Onsager's lower bound for No³⁷⁺

The nobelium ion No³⁷⁺ has 65 electrons and a fixed nucleus, with H = Σᵢ(−½∇ᵢ² − 102/rᵢ) + W (continuum, nonrelativistic, atomic units), where W sums 1/rᵢⱼ over 2080 pairs. Bound its lowest energy E by replacing W with a one-electron potential.

Bounds are rounded outwards (lower ones down, upper ones up). Gaps and percentages come from the printed numbers.

The Hartree–Fock determinant [Kr] 4d¹⁰ 4f¹⁴ 5s² 5p³ ⁴S° gives E ≤ −32133. Its repulsion, 8936, is a spherical Hartree energy of 9399 less X = 463 for exchange and self-interaction. Dropping W leaves hydrogenic shells with 2, 8, 18, 32 and 5 electrons, so E ≥ −102²(2/2 + 8/8 + 18/18 + 32/32 + 5/50) ≥ −42657.

Smear each electron into a unit cloud ∝ exp(−|x − xᵢ|²/s²). By Newton's theorem two clouds repel by at most 1/rᵢⱼ, and the 65 clouds minus any screening charge σ have positive Coulomb energy, a square that we drop. If σ is a sum of Gaussians with charges q and radii a,

W ≥ Σᵢu(rᵢ) − D,  u(r) = Σq erf(r/√(a² + s²))/r − 1/(√(2π)s),  D = ΣΣqq′/√(π(a² + a′²)).

The electrons are now independent, so E is at least the sum of the 65 lowest levels of −½∇² − 102/r + u, less D. One Gaussian, with q = 55.6, a = 0.15 and s = 0.042, makes u = 55.6 erf(r/√0.024264)/r − 1/(0.042√(2π)) and D = 55.6²/(0.15√(2π)) ≤ 8221.83. Sturm counts bound the levels from below, per electron: 1s² −4810.33, 2s² −928.21, 2p⁶ −922.44, 3s² −272.66, 3p⁶ −263.83, 3d¹⁰ −244.34, 4s² −119.89, 4p⁶ −114.59, 4d¹⁰ −103.22, 4f¹⁴ −83.78, 5s² −72.25, 5p³ −69.76, so E ≥ −25069.64 − 8221.83 ≥ −33292.

Mean radii run from 0.015 to 0.59, so let each electron take, at each r, the allowed s that makes u largest. Each row refits the parameters (the first four rows start from the later ones), and its gap is measured from −32133.

Gaussians in σ | total charge | allowed widths | E ≥ | gap | gap/X | seconds
1 | 55.6 | 0.042 | −33292 | 1159 | 2.50 | 0.5
4 | 65 | 0.035 | −32946 | 813 | 1.76 | 0.7
5 | 65.1 | 0.021, 0.061 | −32703 | 570 | 1.23 | 0.9
5 | 64.89 | 0.017, 0.037, 0.083 | −32641 | 508 | 1.10 | 0.8
1 | 54.3 | all | −33088 | 955 | 2.06 | 0.4
2 | 63.1 | all | −32620 | 487 | 1.05 | 0.5
3 | 63.6 | all | −32583 | 450 | 0.972 | 1
4 | 64.5 | all | −32579 | 446 | 0.963 | 2
5 | 64.9 | all | −32578 | 445 | 0.961 | 2

Of the first row's gap, more Gaussians alone remove 30%, free widths alone 18%, and both 62%.

With the single width 0.035, (q, a) = (4.7, 0.041), (15.2, 0.087), (34.8, 0.23), (10.3, 0.42) gives D ≤ 8917.06 and, per electron, the lower bounds 1s² −4741.08, 2s² −890.56, 2p⁶ −877.01, 3s² −267.44, 3p⁶ −257.10, 3d¹⁰ −233.96, 4s² −107.48, 4p⁶ −102.14, 4d¹⁰ −91.12, 4f¹⁴ −75.26, 5s² −60.22, 5p³ −57.76, so E ≥ −24028.78 − 8917.06 ≥ −32946.

The last row's (q, a) = (1.6, 0.014), (5.3, 0.038), (13.6, 0.092), (30.7, 0.22), (13.7, 0.4) gives D ≤ 9250.40 (the unrounded sum of self-energies near 72.9, 295, 802, 1709, 187 and cross terms near 236, 264, 251, 61.8, 817, 822, 204, 1976, 512, 1040). At a few radii, with one term for each Gaussian and the smeared electron's self-energy last, adding the terms as rounded:

r | best s | u(r) | screened charge 102 − ru
0.01 | 0.010 | 94 + 149 + 165 + 157 + 39 − 40 = 564 | 96.4
0.02 | 0.013 | 69 + 137 + 163 + 157 + 39 − 31 = 534 | 91.3
0.05 | 0.022 | 31.8 + 94.6 + 148.3 + 154.0 + 38.4 − 18.1 = 449.0 | 79.6
0.1 | 0.035 | 16.0 + 52.7 + 115.5 + 145.7 + 37.7 − 11.4 = 356.2 | 66.4
0.2 | 0.059 | 8.0 + 26.5 + 67.3 + 120.6 + 35.3 − 6.8 = 250.9 | 51.8
0.5 | 0.15 | 3.20 + 10.60 + 27.20 + 60.91 + 24.72 − 2.66 = 123.97 | 40.0
1 | 0.39 | 1.60 + 5.30 + 13.59 + 30.65 + 13.54 − 1.02 = 63.66 | 38.3

Its lowest levels, beside those of the bare nucleus:

subshell | electrons | −102²/2n² | level ≥ | running sum
1s | 2 | −5202 | −4653.02 | −9306.04
2s | 2 | −1301 | −867.92 | −11041.88
2p | 6 | −1301 | −846.04 | −16118.12
3s | 2 | −578 | −261.62 | −16641.36
3p | 6 | −578 | −250.32 | −18143.28
3d | 10 | −578 | −228.76 | −20430.88
4s | 2 | −325 | −102.04 | −20634.96
4p | 6 | −325 | −96.51 | −21214.02
4d | 10 | −325 | −86.04 | −22074.42
4f | 14 | −325 | −71.40 | −23074.02
5s | 2 | −208 | −52.17 | −23178.36
5p | 3 | −208 | −49.61 | −23327.19

So E ≥ −23327.19 − 9250.40 ≥ −32578, and the gap of 445 is 1.4% of the upper bound's size and 5.0% of the repulsion. Deleting each Gaussian in turn, without refitting, costs 67, 344, 1007, 1936 and 195.

Evaluating each step in the determinant splits the gap (uncertified):

source | first row | last row
smearing | 509 | 194
square: clouds about their mean | 319 | 247
square: that mean minus σ | 284 | 1
the rest: orbital relaxation, mesh and rounding | 47 | 3

The hole energy, u minus the potential of σ, stands in for exchange. Per electron:

orbital | ⟨r⟩ | s there | exchange | hole energy | ratio
1s | 0.015 | 0.012 | −36.0 | −55.0 | 1.5
2s | 0.062 | 0.025 | −15.2 | −26.3 | 1.7
2p | 0.052 | 0.022 | −15.1 | −29.2 | 1.9
3s | 0.15 | 0.047 | −7.95 | −14.4 | 1.8
3p | 0.14 | 0.044 | −7.81 | −15.2 | 1.9
3d | 0.12 | 0.039 | −7.68 | −16.0 | 2.1
4s | 0.31 | 0.087 | −4.34 | −7.85 | 1.8
4p | 0.31 | 0.087 | −4.17 | −8.02 | 1.9
4d | 0.30 | 0.084 | −3.90 | −8.12 | 2.1
4f | 0.28 | 0.078 | −3.56 | −8.23 | 2.3
5s | 0.58 | 0.19 | −1.57 | −3.89 | 2.5
5p | 0.59 | 0.19 | −1.60 | −3.87 | 2.4

Summed over the determinant's electrons, hole energies overshoot exchange by 38, 107, 140, 138 and 11 in shells n = 1, 2, 3, 4 and 5. The gap is 9.2 times the 5p orbital's binding energy, 48.4, far too coarse for ionization energies.